The saturation field of the spin-1 XX comb with single-ion anisotropy

Each cell n ∈ ℤ has spins aₙ and bₙ of length 1 (ħ = 1), and

H = H₀ − h Sᶻ_total, with H₀ = Σₙ [aˣₙaˣₙ₊₁ + aʸₙaʸₙ₊₁ + 0.75 (aˣₙbˣₙ + aʸₙbʸₙ) − (aᶻₙ)² − (bᶻₙ)²].

Bracket h_sat, the least h at which the polarized state is a ground state.

Bounds are rounded outwards (lower ones down, upper ones up).

The polarized state has ⟨H₀⟩ = −2 per cell. A magnon (one spin lowered by a step) of momentum k costs an eigenvalue of h + T, where the Hermitian matrix T has

T_aa = 1 + 2 cos k, T_bb = 1, T_ab = 0.75.

With u = cos k, det(h + T) = h² + 2uh + 2h + 2u + 0.4375. This is (h + 0.75)(h + 3.25) at k = 0 and (h − 1.25)(h + 1.25) at k = π. Over all k, the largest root in h occurs at k = π. Below it a magnon lowers the energy, so h_sat ≥ h₁ = 1.25, where det(h + T) = 4.5(u + 1).

For each spin let ν = s − Sᶻ and β = S⁺/√(2s). Then, summing the quadratic form over sites, H = const + β†(h + T)β + V, with

V = Σₙ [(h − 1) ν(aₙ)(ν(aₙ) − 1)/2 + (h − 1) ν(bₙ)(ν(bₙ) − 1)/2].

At h = 1.25, with |A|² = A†A, β†(h + T)β = Σₙ [(1/2) |a⁺ₙ + a⁺ₙ₊₁|² + (1/8) |a⁺ₙ + 3b⁺ₙ|²]. Every part is nonnegative at h₁, so h_sat = h₁ exactly.

For comparison, H is the sum of the translates of

K = aˣ₁aˣ₂ + aʸ₁aʸ₂ + (3/4) (aˣ₁bˣ₁ + aʸ₁bʸ₁) − (1/2) [(aᶻ₁)² + (aᶻ₂)²] − (bᶻ₁)² − h[(1/2) (aᶻ₁ + aᶻ₂) + bᶻ₁],

whose polarized state lies below all its states with 1, 2, 3 and 4 magnons beyond h ≈ 1.264, 1.186, 0.635 and 0.444 respectively (no larger number needs more than the highest of these), so h_sat ≤ 1.264. Adding to K the best terms that cancel between translates gives 1.25001.

With coupling g on (aᶻₙ)² + (bᶻₙ)², and 2, 3 and 4 magnons kept within spans of only 32, 16 and 10 sites, which can understate or hide their binding:

g | h₁ | reached at | from 2 to 4 magnons | best upper bound on b₁…b₃
−0.25 | 2 | k = π | not needed | 2.0001
−0.5 | 1.75 | k = π | not needed | 1.7501
−1.5 | 0.75 | k = π | 0.8345 (N = 2) | 0.9771
−2 | 0.25 | k = π | 0.6122 (N = 2) | 0.8230